Raising a lower bound a few Pauli strings at a time: 4 electrons in 4 orbitals of cyanamide with its C–N3 bond stretched to 1.55 Å

Cyanamide (CH₂N₂, SMILES NC#N, with its heavy atoms numbered from the left), with its C–N3 bond stretched from 1.15 to 1.55 Å. Bond lengths in Å: N1–C 1.32. We keep 4 electrons in 4 localized RHF/6-31G orbitals, and freeze the other 18. Filled in the mean field: 1 = σ(C–N3), 2 = π(C–N3). Empty: 3 = π*(N1–C–N3), 4 = σ*(C–N3).

We keep only the states in which each of the orbital pairs (1, 4) and (2, 3) holds one up and one down electron. Each electron is then a qubit, which is 0 in the first orbital of its pair and 1 in the second. Qubits 1 and 2 are the pairs' up electrons, and 3 and 4 their down electrons. Leaving out states can only raise the energy, so a lower bound for these qubits is not one for the whole active space. In Pauli strings, with rounded coefficients in millihartree and without its constant or any very small terms, H is defined as the average of this sum and its image under the exchange of qubits 1 ↔ 3 and 2 ↔ 4:
201 X1 − 739 Z1 − 54 X2 − 355 Z2 − 142 X1X2 − 127 X1Z2 + 13 Y1Y2 − 41 Z1X2 − 49 Z1Z2 + 160 X1X3 + 97 X1Z3 + 25 Z1Z3 − 190 X1X4 − 171 X1Z4 − 66 Z1X4 − 49 Z1Z4 + 90 X2X4 + 161 X2Z4 + 80 Z2Z4

E₀ is the lowest eigenvalue of this H. Its energy is linear in the moments, the expectation values of Pauli strings. As H is real, we can take the state to be real, so that strings with an odd number of Y's have moment zero. We also average the state over the exchange, so that a string and its image have the same moment. Minimizing ⟨H⟩ over all values of the moments that meet a chosen set of necessary conditions is a semidefinite program, and gives a lower bound (the moment or sum-of-squares hierarchy, or bootstrap).

The conditions that we impose are:
- Box bounds: every moment is within ±1.
- The square O†O has ⟨O†O⟩ ≥ 0 for every real combination O of the operators in a chosen basis, so that their moment matrix ⟨A†B⟩ is positive semidefinite. The basis can hold 1 and any string, times i if it has an odd number of Y's. Products follow from X² = Y² = Z² = 1, XY = iZ, YZ = iX and ZX = iY. A moment enters the program when it first appears in H or in a condition, so a larger basis can bring new unknowns. So we test a candidate on the known part of its matrix, leaving out the operators whose products with it are new moments.

This H is small enough to diagonalize, so we do that first. To make a trial state, we take the main kets of the exact lowest state, and optimize and round their amplitudes. This trial state, which we don't normalize, gives an upper bound. Its kets give the qubits in order, with Z = 1 on 0 and Z = −1 on 1.
ψ = 200|0000⟩ − 25|0101⟩ − 21|0100⟩ − 21|0001⟩ + 18|0110⟩ + 18|1001⟩ − 17|1010⟩ + 10|1100⟩ + 10|0011⟩ − 7|1000⟩ − 7|0010⟩ + 4|1101⟩ + 4|0111⟩ + 4|1111⟩ + 2|1110⟩ + 2|1011⟩
Its energy is U ≈ −1136.854, and its correlation energy, counted from its first ket, is 50. By the gap we mean U minus the lower bound, and by a gain or loss a rise or fall of the lower bound. We also use E₀ to judge our progress and decide when to stop.

We start with these operators in the basis:
Basis: 1
The bound is then −2810.

At each step we look for single operators or small groups that would rule out the current minimizer, and shortlist them, mainly by cheap estimates that use ψ. We try each candidate by solving again, and keep the one that raises the bound most per operator. Those that we show or work through are picked afterwards: the winner, and a sample that favours large gains and violations. Choices are made before rounding, and ties or very near ties are broken arbitrarily. Gains, losses and computed bounds follow from the rounded gaps, so a very small gain or loss shows as zero. Moments, matrix entries, weights and other diagnostics are each rounded from unrounded values, so they can disagree in the last digits, or show as zero when small. Numbers are computed in floating point unless they are called proved. Proved bounds are rounded outwards, and the windows between them come from the printed numbers, as do percentages. By the minimizer we mean the optimal moments, taken near their analytic centre if they aren't unique.

The dual solution is a certificate: it writes ⟨H⟩ as the bound plus nonnegative terms, such as weighted squares. A term's slack is its value in ψ, so the slacks add up to the gap and show where the bound, or ψ, falls short. In a tight certificate, an operator's square can therefore have a large weight only if the operator nearly annihilates ψ. A certificate's split into squares isn't unique, so squares that we quote in different places can come from different splits.

Step 1. The gap is 1673. We try 23 candidates, and show 11.
Terms with most slack, taking at most one from each block: 201(1 + ⟨X1⟩) has 183; 171(1 − ⟨X1Z4⟩) has 179; 190(1 − ⟨X1X4⟩) has 161.
(a) The minimizer has ⟨X1⟩ = −1 (−0.09 in ψ; coefficient 201 in ⟨H⟩, counting every term with this moment), ⟨X1Z2⟩ = 1 (−0.06 in ψ; coefficient −127 in ⟨H⟩), ⟨X1Z4⟩ = 1 (−0.05 in ψ; coefficient −171 in ⟨H⟩), ⟨Z2⟩ = 1 and ⟨X1X3⟩ = −1. For O = X1 − Z2 + X3 + 1,
⟨O†O⟩ = 4 − 2⟨X1Z2⟩ + 2⟨X1X3⟩ + 4⟨X1⟩ − 2⟨X1Z4⟩ − 2⟨Z2⟩ = 4.00 − 2.00 − 2.00 − 4.00 − 2.00 − 2.00 = −8.00, against 1.7 in ψ.
Adding X1, Z2 and X3 would constrain ⟨X1⟩, ⟨X1Z4⟩, ⟨X1X3⟩, ⟨X1Z2⟩ and ⟨Z2⟩, whose box-bound terms have slack 183 + 179 + 136 + 135 + 26 = 659. They gain 489, though none of them helps alone.
(b) The minimizer has ⟨X2⟩ = 1 (−0.18 in ψ; coefficient −54 in ⟨H⟩) and ⟨X2Z4⟩ = −1 (−0.24 in ψ; coefficient 161 in ⟨H⟩). For O = X1 − X1X2 − X1Z4,
⟨O†O⟩ = 3 − 2⟨X2⟩ − 2⟨Z2⟩ + 2⟨X2Z4⟩ = 3.00 − 2.00 − 2.00 − 2.00 = −3.00, against 1.0 in ψ.
Adding X1, X1X2 and X1Z4 would constrain ⟨X1⟩, ⟨X1Z4⟩, ⟨X1X2⟩, ⟨X2Z4⟩ and 2 more, whose box-bound terms have slack 183 + 179 + 133 + 123 + 89 = 707. They gain 450, though none of them helps alone.
Gains from other candidates: X1, X2 and Z4 → 450; X1, X3 and Z4 → 489; X1, X4 and X1Z4 → 488; X1, X1Z2 and X1X3 → 489; X1, X1X3 and X1Z4 → 489; X2, X3 and Z4 → 362; X2, X2X3 and iY2X3 → 488; X2, X2X3 and X2Z4 → 362; X1Z2, X1Z3 and X1X4 → 335.
We keep X1, Z2 and X3. The new certificate has X1 in the square of X3 + 0.91 X1 − 0.79 Z2 + 0.51, with weight 88, and its cross terms with X1 supply all of the coefficient −127 of ⟨X1Z2⟩ in ⟨H⟩.

Step 2. The gap is 1184. We try 50 candidates, and show 9.
Terms with most slack: 190(1 − ⟨X1X4⟩) has 161; 80(1 + ⟨Z2Z4⟩) has 154; the square of X3 − 0.93 Z2 + 0.9 X1 + 0.64 with weight 89 has 151.
(a) The minimizer has ⟨X1X2⟩ = 1 (0.06 in ψ; coefficient −142 in ⟨H⟩) and ⟨Z2⟩ = 0.99. For O = Z2 + X1X2 − 1.4,
⟨O†O⟩ = 3.96 − 2.8⟨Z2⟩ − 2.8⟨X1X2⟩ = 3.96 − 2.77 − 2.80 = −1.61, against 1.2 in ψ.
Adding X1X2 would bring in the new moment ⟨X1X2X3⟩, and constrain ⟨X1X2⟩ and ⟨X2⟩, whose box-bound terms have slack 133 + 64 = 197. It gains 105.
(b) The minimizer has ⟨X2⟩ = 1 (−0.18 in ψ; coefficient −54 in ⟨H⟩) and ⟨X2Z4⟩ = −1 (−0.24 in ψ; coefficient 161 in ⟨H⟩). For O = Z2 + X4 − 1,
⟨O†O⟩ = 3 + 2⟨X2Z4⟩ − 2⟨Z2⟩ − 2⟨X2⟩ = 3.00 − 2.00 − 1.98 − 2.00 = −2.98, against 1.0 in ψ.
Adding X4 would constrain ⟨X1X4⟩, ⟨X1X2⟩, ⟨X2Z4⟩ and ⟨X2⟩, whose box-bound terms have slack 161 + 133 + 123 + 64 = 481. It gains 393.
Gains from other candidates: Z1, X4 and Z4 → 712; X2 → 293; X2 and X4 → 453; iZ1Y2 → 52; X1Z3 → 188; iY1X4 → 52; Z1Z2X3 → 57.
We keep X4. The new certificate has X4 in the square of X4 − 0.84 X1 + 0.71 Z2 − 0.62 X3 + …, with weight 114, and its cross terms with X4 supply all of the coefficient −142 of ⟨X1X2⟩ in ⟨H⟩.

Step 3. The gap is 791. We try 50 candidates, and show 13.
Terms with most slack: the square of X4 − 0.95 X1 + 0.76 Z2 − 0.75 X3 + … with weight 106 has 198; 80(1 + ⟨Z2Z4⟩) has 154.
(a) The minimizer has ⟨X2⟩ = −0.93 (−0.18 in ψ; coefficient −54 in ⟨H⟩) and ⟨X2X4⟩ = −1 (−0.20 in ψ; coefficient 90 in ⟨H⟩). For O = X2 + X4 + 1,
⟨O†O⟩ = 3 + 2⟨X2X4⟩ + 4⟨X2⟩ = 3.00 − 2.00 − 3.72 = −2.72, against 1.9 in ψ.
Adding X2 would constrain ⟨X2X4⟩, whose box-bound term has slack 72. It gains 60.
(b) The minimizer has ⟨Z1X4⟩ = 1 (−0.17 in ψ; coefficient −66 in ⟨H⟩), ⟨X2Z4⟩ = −0.99 (−0.24 in ψ; coefficient 161 in ⟨H⟩) and ⟨Z1Z2⟩ = 1. For O = Z1 − Z2 − X4,
⟨O†O⟩ = 3 − 2⟨Z1Z2⟩ − 2⟨Z1X4⟩ + 2⟨X2Z4⟩ = 3.00 − 2.00 − 2.00 − 1.98 = −2.98, against 1.1 in ψ.
Adding Z1 would constrain ⟨X1Z3⟩, ⟨Z1X4⟩, ⟨Z1⟩ and ⟨Z1Z2⟩, whose box-bound terms have slack 87 + 77 + 28 + 5 = 197. It gains 192.
Gains from other candidates: Z1 and Z3 → 307; Z3 → 157; iY1X2 → 50; iY1X3 → 74; Z1X4 → 158; iZ1Y4 → 30; iY2X4 → 81; Z2Z4 → 159; iY3Z4 → 40; Z3Z4 → 29; Z2Z3X4 → 70.
We keep Z1. To see why Z1 and the constant go together, note that Z1|0000⟩ = |0000⟩. So this ket of ψ is annihilated by Z1 − 1. Its square averages to 0.075 in ψ, against 1.0 for Z1 alone. The new certificate has Z1 in the square of Z1 + 0.13 X3 − 0.09 X4 − 0.96 + …, with weight 384, and its cross terms with Z1 supply all of the coefficient −66 of ⟨Z1X4⟩ in ⟨H⟩.

Step 4. The gap is 599. We try 50 candidates, and show 12.
(a) The minimizer has ⟨Z1X2⟩ = 1 (−0.17 in ψ; coefficient −41 in ⟨H⟩), ⟨X2⟩ = −0.73 (−0.18 in ψ; coefficient −54 in ⟨H⟩) and ⟨Z1⟩ = 0.97. For O = Z1 − 0.9 X2 − 0.9,
⟨O†O⟩ = 2.62 − 1.8⟨Z1X2⟩ − 1.8⟨Z1⟩ + 1.62⟨X2⟩ = 2.62 − 1.80 − 1.75 − 1.18 = −2.11, against 0.92 in ψ.
Adding X2 would constrain ⟨X2X4⟩ and ⟨Z1X2⟩, whose box-bound terms have slack 72 + 48 = 120. It gains 91.
(b) The minimizer has ⟨X1X4⟩ = 0.84 (0.15 in ψ; coefficient −190 in ⟨H⟩) and ⟨Z2⟩ = 0.95. For O = Z2 − 0.7 iY2X3 − 0.7,
⟨O†O⟩ = 1.98 − 1.4⟨X1X4⟩ − 1.4⟨Z2⟩ = 1.98 − 1.18 − 1.33 = −0.53, against 0.46 in ψ.
Adding iY2X3 gains 43.
Gains from other candidates: iY1 → 137; Z3 → 115; Z4 → 127; iX1Y2 → 19; Z1X2 → 60; Z1Z2 and Z1Z4 → 176; X1Z3 → 30; Z2Z4 → 166; Z3X4 → 59; X1Z2Z4 → 43.
We keep Z2Z4. Note that Z2Z4|0000⟩ = Z2|0000⟩. So this ket of ψ is annihilated by Z2Z4 − Z2. Its square averages to 0.14 in ψ, against 1.0 for Z2Z4 alone. The new certificate has Z2Z4 in the square of Z2 − 0.57 Z2Z4 + 0.16 X1 − 0.48 + …, with weight 146.

Step 5. The gap is 433. We try 50 candidates, and show 7.
Terms with most slack: the square of X1 − 0.76 X4 + 0.68 X3 − 0.62 Z2 + … with weight 130 has 197; 90(1 + ⟨X2X4⟩) has 72.
(a) The minimizer has ⟨X1X4⟩ = 0.93 (0.15 in ψ; coefficient −190 in ⟨H⟩) and ⟨Z1⟩ = 0.97. For O = X1 + 0.7 iY1 − 0.7 X4,
⟨O†O⟩ = 1.98 − 1.4⟨Z1⟩ − 1.4⟨X1X4⟩ = 1.98 − 1.36 − 1.30 = −0.68, against 0.42 in ψ.
Adding iY1 gains 143.
(b) The minimizer has ⟨Z1X2⟩ = 1 (−0.17 in ψ; coefficient −41 in ⟨H⟩) and ⟨X2⟩ = −0.52. For O = Z1 − 0.9 X2 − 0.8,
⟨O†O⟩ = 2.45 − 1.8⟨Z1X2⟩ − 1.6⟨Z1⟩ + 1.44⟨X2⟩ = 2.45 − 1.80 − 1.55 − 0.75 = −1.65, against 1.0 in ψ.
Adding X2 would constrain ⟨X2X4⟩ and ⟨Z1X2⟩, whose box-bound terms have slack 72 + 48 = 120. It gains 95.
Gains from other candidates: Z3 → 110; iY1Z2 → 45; iZ1Y2 → 40; iX1Z2Y4 → 40; Z2Z3X4 → 51.
We keep iY1. Note that iY1|0000⟩ = −X1|0000⟩. So this ket of ψ is annihilated by iY1 + X1. Its square averages to 0.075 in ψ, against 1.0 for iY1 alone. The new certificate has iY1 in the square of X1 + 0.99 iY1 − 0.34 X4 + 0.3 + …, with weight 281.

Step 6. The gap is 289.6. We try 50 candidates, and show 10.
Terms with most slack: the square of Z2 − 0.85 X3 + 0.78 X4 − 0.64 Z1 + … with weight 96 has 84; 90(1 + ⟨X2X4⟩) has 72; 25(1 + ⟨Z1Z3⟩) has 49.
(a) The minimizer has ⟨Z1Z3⟩ = −1 (0.95 in ψ) and ⟨Z1⟩ = 0.99. For O = Z1 + Z3 − 1,
⟨O†O⟩ = 3 + 2⟨Z1Z3⟩ − 4⟨Z1⟩ = 3.00 − 2.00 − 3.96 = −2.96, against 1.1 in ψ.
Adding Z3 would constrain ⟨Z1Z3⟩, ⟨Z1X2⟩ and ⟨Z1Z4⟩, whose box-bound terms have slack 49 + 48 + 4 = 101. It gains 92.8.
(b) The minimizer has ⟨Z1X2⟩ = 1 (−0.17 in ψ; coefficient −41 in ⟨H⟩), ⟨X1X2⟩ = 1.00 (0.06 in ψ; coefficient −142 in ⟨H⟩), ⟨X2X4⟩ = −1 (−0.20 in ψ; coefficient 90 in ⟨H⟩), ⟨X1X4⟩ = 0.08 and ⟨Z1X4⟩ = −0.22. For O = X2 − 0.6 X1 + 0.6 X4 − 0.5 Z1,
⟨O†O⟩ = 1.97 − 1.2⟨X1X2⟩ + 1.2⟨X2X4⟩ − ⟨Z1X2⟩ − 0.72⟨X1X4⟩ − 0.6⟨Z1X4⟩ = 1.97 − 1.20 − 1.20 − 1.00 − 0.06 + 0.13 = −1.36, against 1.8 in ψ.
Adding X2 would constrain ⟨X2X4⟩ and ⟨Z1X2⟩, whose box-bound terms have slack 72 + 48 = 120. It gains 126.3.
Gains from other candidates: iY3 → 67.7; X1Z3 → 52.5; iZ1Y3 → 22.1; Z3X4 → 54.6; iZ1Z2Y4 → 7.7; Z1Y3Y4 → 4.4; Z2Y3Y4 → 8.2; Z1Z2Z3Z4 → 11.0.
We keep X2. The new certificate has X2 in the square of Z2 + 0.68 X4 + 0.6 X2 − 0.4 X1 + …, with weight 110, and its cross terms with X2 supply −52 of the coefficient −142 of ⟨X1X2⟩ in ⟨H⟩.

In tables, O combines the new operators, and perhaps some already in the basis, so that its square has a negative average at the minimizer.

Step 7. The gap is 163.3. We try 50 candidates, and show 9.
Terms with most slack: the square of Z2 + 0.53 X4 − 0.52 Z2Z4 + 0.48 X2 + … with weight 153 has 73; 25(1 + ⟨Z1Z3⟩) has 49.
The off-diagonal moments that lower the minimizer's energy most, relative to ψ, are ⟨X1Z4⟩ = 0.40 (−0.05 in ψ; coefficient −171 in ⟨H⟩), ⟨X2X4⟩ = −0.95 (−0.20 in ψ; coefficient 90 in ⟨H⟩), ⟨X1Z3⟩ = −0.35 (−0.11 in ψ; coefficient 97 in ⟨H⟩) and ⟨Y1Y2⟩ = −1 (−0.12 in ψ; coefficient 13 in ⟨H⟩).
add | O | ⟨O†O⟩ | in ψ | gain
Z3 | Z1 + Z3 − 1 | −2.8 | 1.1 | 64.2
Z1Z2, Z2Z3, Z1Z2Z3 | Z2 − Z1Z2 − Z2Z3 + Z1Z2Z3 | −7.7 | 0.12 | 66.2
X1Z3 | X1 + iY1 − X1Z3 | −2.8 | 1.1 | 56.4
iY1Z3 | X1 + iY1 − iY1Z3 | −2.8 | 1.1 | 56.6
iZ1Y3, iY3Z4 | iZ1Y3 − 0.9 X3 − 0.9 iY3Z4 | −1.9 | 1.2 | 53.0
X1Z4 | X1Z4 + 0.9 iY1 + 0.8 Z1 − 0.9 | −0.76 | 0.17 | 29.6
iY1Z4 | iY1Z4 + 0.9 X1 − 0.9 Z1 + 0.8 | −0.76 | 0.17 | 29.7
Z2X4 | X4 + 0.8 X2 − 0.6 Z2X4 | −0.44 | 0.56 | 10.3
Z1Z2Z3 | Z1Z2Z3 − 0.9 Z1 + 0.9 Z2 | −1.9 | 1.2 | 56.3
We keep Z3. Note that Z3|0000⟩ = Z2|0000⟩. So this ket of ψ is annihilated by Z3 − Z2. Its square averages to 0.15 in ψ, against 1.0 for Z3 alone. The new certificate has Z3 in the square of Z2 − 0.69 iY1 − 0.68 X1 − 0.48 Z3 + …, with weight 51, and its cross terms with Z3 supply 33 of the coefficient 97 of ⟨X1Z3⟩ in ⟨H⟩.

Step 8. The gap is 99.1. We try 50 candidates, and show 11.
(a) The minimizer has ⟨X2X4⟩ = −0.98 (−0.20 in ψ; coefficient 90 in ⟨H⟩) and ⟨Z2⟩ = 0.91. For O = Z2 + 0.7 iY2X4 − 0.7,
⟨O†O⟩ = 1.98 + 1.4⟨X2X4⟩ − 1.4⟨Z2⟩ = 1.98 − 1.37 − 1.27 = −0.66, against 0.40 in ψ.
Adding iY2X4 would bring in the new moment ⟨Y1Y2X4⟩. It gains 44.8.
(b) The minimizer has ⟨Y1Y2⟩ = −1 (−0.12 in ψ; coefficient 13 in ⟨H⟩) and ⟨Z1⟩ = 0.98. For O = iY1 + 0.7 X1 + 0.7 iY2,
⟨O†O⟩ = 1.98 − 1.4⟨Z1⟩ + 1.4⟨Y1Y2⟩ = 1.98 − 1.37 − 1.40 = −0.79, against 0.47 in ψ.
Adding iY2 gains 40.2.
Gains from other candidates: iZ1Y2 → 31.5; iY1Z3 and iY2Z3 → 33.2; Z2X3 → 21.6; iZ3Y4 → 24.3; Y1Y2Z3 → 10.8; Y1Y2X4 → 10.4; Z1Y3Y4 → 8.5; Z1Z3X4 → 1.2; iZ2Y3X4 → 7.5.
We keep iY2X4. The new certificate has iY2X4 in the square of Z2 − 0.34 Z2Z4 + 0.14 iY2X4 − 0.46 + …, with weight 229, and its cross terms with iY2X4 supply 66 of the coefficient 90 of ⟨X2X4⟩ in ⟨H⟩.

Step 9. The gap is 54.3. We try 51 candidates, and show 8.
Terms with most slack: the square of Z2 − 0.35 X3 + 0.34 X4 − 0.43 + … with weight 242 has 38; 13(1 + ⟨Y1Y2⟩) has 11.
(a) The minimizer has ⟨X1Z4⟩ = 0.25 (−0.05 in ψ; coefficient −171 in ⟨H⟩), ⟨Z1⟩ = 0.97, ⟨X1Z2⟩ = −0.12 and ⟨Z2Z4⟩ = 0.97. For O = X1 − Z4 + 0.9 Z2 + 0.8 iY1,
⟨O†O⟩ = 3.45 − 2⟨X1Z4⟩ + 1.8⟨X1Z2⟩ − 1.6⟨Z1⟩ − 1.8⟨Z2Z4⟩ = 3.45 − 0.50 − 0.22 − 1.55 − 1.75 = −0.57, against 0.23 in ψ.
Adding Z4 would bring in the new moment ⟨Y2Y4⟩. It gains 22.7.
(b) The minimizer has ⟨Y1Y2⟩ = −1 (−0.12 in ψ; coefficient 13 in ⟨H⟩). For O = Z1 − Y1Y2 − 1.4,
⟨O†O⟩ = 3.96 − 2.8⟨Z1⟩ + 2.8⟨Y1Y2⟩ = 3.96 − 2.72 − 2.80 = −1.56, against 0.93 in ψ.
Adding Y1Y2 would bring in the new moments ⟨Y1Y2X3⟩ and ⟨Y1Y2Z3⟩. It gains 12.2.
Gains from other candidates: iY2 → 15.1; iY3 → 22.5; iZ1Y2 → 12.9; iZ1Y3 → 9.6; X3Z4 → 6.5; Z2Y3Y4 → 12.0.
We keep Z4. Note that Z4|0000⟩ = Z1|0000⟩. So this ket of ψ is annihilated by Z4 − Z1. Its square averages to 0.15 in ψ, against 1.0 for Z4 alone. The new certificate has Z4 in the square of X1 + 0.97 iY1 − 0.38 Z4 + 0.37 Z1 + …, with weight 197, and its cross terms with Z4 supply −150 of the coefficient −171 of ⟨X1Z4⟩ in ⟨H⟩.

Step 10. The gap is 31.6. We try 50 candidates, and show 8.
Off the diagonal, the energy is lowered most by ⟨Z1X4⟩ = 0.21 (−0.17 in ψ; coefficient −66 in ⟨H⟩), ⟨Y1Y2⟩ = −1 (−0.12 in ψ; coefficient 13 in ⟨H⟩) and ⟨X2⟩ = 0.03 (−0.18 in ψ; coefficient −54 in ⟨H⟩).
add | O | ⟨O†O⟩ | in ψ | gain
iY2 | iY1 + 0.7 X1 + 0.7 iY2 | −0.77 | 0.47 | 26.1
iZ1Y2 | X1 + 0.7 iY1 + 0.7 iZ1Y2 | −0.77 | 0.47 | 15.7
iY1Z4, iY2Z4 | iY1Z4 + 0.7 X1 + 0.7 iY2Z4 | −0.74 | 0.52 | 24.0
X2X4 | X2X4 + 0.9 iY2X4 + 0.9 Z2Z4 − 0.8 Z4 − 0.4 X2 | −0.048 | 0.13 | 3.5
Z2X4 | Z2 + X4 − Z2X4 − 1 | −0.87 | 0.047 | 8.3
Y3Y4 | Z3 − Y3Y4 − 1.4 | −1.5 | 0.93 | 10.9
iZ1Z2Y4 | Z2 + X4 − Z2Z4 + 0.9 iZ1Z2Y4 | −0.57 | 0.12 | 8.3
Z2Y3Y4 | Z2 − 0.7 Z3 + 0.7 Z2Y3Y4 | −0.74 | 0.52 | 12.1
We keep iY2. The new certificate has iY2 in the square of X2 + 0.9 iY2 − 0.51 Z2 + 0.41 Z2Z4 + …, with weight 103.

Steps 11 to 22, showing only what we keep:
step | gap | add | O | ⟨O†O⟩ | in ψ | gain
11 | 5.51 | iY4 | X2 + iY2 + X4 + iY4 + 0.4 Z2Z4 | −0.48 | 0.22 | 2.82
12 | 2.686 | X1Z3 | X1 + 0.5 iY1 − 0.5 X1Z3 + 0.2 X3 | −0.024 | 0.033 | 1.243
13 | 1.443 | iZ1Y4 | (no short one found with round coefficients and a sizeable violation) | – | – | 0.319
14 | 1.124 | iX2Y3 | (no short one found with round coefficients and a sizeable violation) | – | – | 0.181
15 | 0.943 | iY1Z4 | (no short one found with round coefficients and a sizeable violation) | – | – | 0.199
16 | 0.744 | iZ3Y4 | iY1 + 0.9 X1 + 0.7 iZ3Y4 + 0.5 X4 + 0.2 Z2 + 0.2 X3 | −0.052 | 0.034 | 0.204
17 | 0.540 | iY2Z4 | Z2 + iY2Z4 − 0.9 iY2 − 0.9 Z2Z4 + 0.8 X1Z3 + 0.8 iY1Z4 | −0.039 | 0.032 | 0.084
18 | 0.456 | iX1X2Y3 | (no short one found with round coefficients and a sizeable violation) | – | – | 0.078
19 | 0.378 | iZ1Y2X4 | X1 − X1Z3 + 0.8 iZ1Y2X4 − 0.7 iY2X4 + 0.3 iX1X2Y3 + 0.2 X3 | −0.038 | 0.064 | 0.058
20 | 0.320 | iX1Z2Y4 | (no short one found with round coefficients and a sizeable violation) | – | – | 0.116
21 | 0.204 | iX1X2Y4 | (no short one found with round coefficients and a sizeable violation) | – | – | 0.072
22 | 0.132 | iX2X3Y4, X2Y3Y4 | (no short one found with round coefficients and a sizeable violation) | – | – | 0.094

With 25 operators added, the bound is −1136.892 and the gap is 0.038. We stop here, because little is left to gain in this way.

Putting every allowed operator into the basis would leave a gap of 0.017.

To see which of the first 18 choices still matter, we take each out of the final basis in turn:
operators | gain when added | loss if removed now
X1, Z2, X3 | 489 | 123.1
X4 | 393 | 6.68
Z1 | 192 | 0.157
Z2Z4 | 166 | 0.186
iY1 | 143 | 15.95
X2 | 126.3 | 12.66
Z3 | 64.2 | 0.645
iY2X4 | 44.8 | 0.642
Z4 | 22.7 | 5.08
iY2 | 26.1 | 0.129
iY4 | 2.82 | 1.153
X1Z3 | 1.243 | 0.766
iZ1Y4 | 0.319 | 0.748
iX2Y3 | 0.181 | 0.124
iY1Z4 | 0.199 | 0.352
iZ3Y4 | 0.204 | 0.157
iY2Z4 | 0.084 | 0.055
iX1X2Y3 | 0.078 | 0.150

The sum-of-squares certificate for the conditions that we chose, rounded to rational numbers and verified in exact arithmetic, proves E₀ ≥ −1136.892. These are some of its main squares:
weight | operator | slack
401 | X1 + 0.73 iY1 − 0.38 iY4 + 0.26 iZ1Y4 + … | 0.017
53 | Z2 − 0.71 Z2Z4 + 0.41 Z4 − 0.6 + … | 0.008
33 | X2 + 0.67 iY2 + 0.53 iY4 + 0.48 Z2Z4 + … | 0.001
17 | iY4 + 0.7 X4 − 0.42 iY1Z4 − 0.35 + … | 0.001
11 | X2Y3Y4 − 0.91 iX2X3Y4 − 0.68 iY2 − 0.48 X1Z3 + … | 0.010
5.5 | iY1Z4 + 0.95 X4 − 0.86 iY2Z4 − 0.78 iY1 + … | 0.0005

With the trial state, we have proved −1136.892 ≤ E₀ ≤ −1136.854, a window of 0.038, or 0.076% of ψ's correlation energy. Our earlier diagonalization gave E₀ ≈ −1136.871, so the lower bound is off by 0.021 and the upper by 0.017.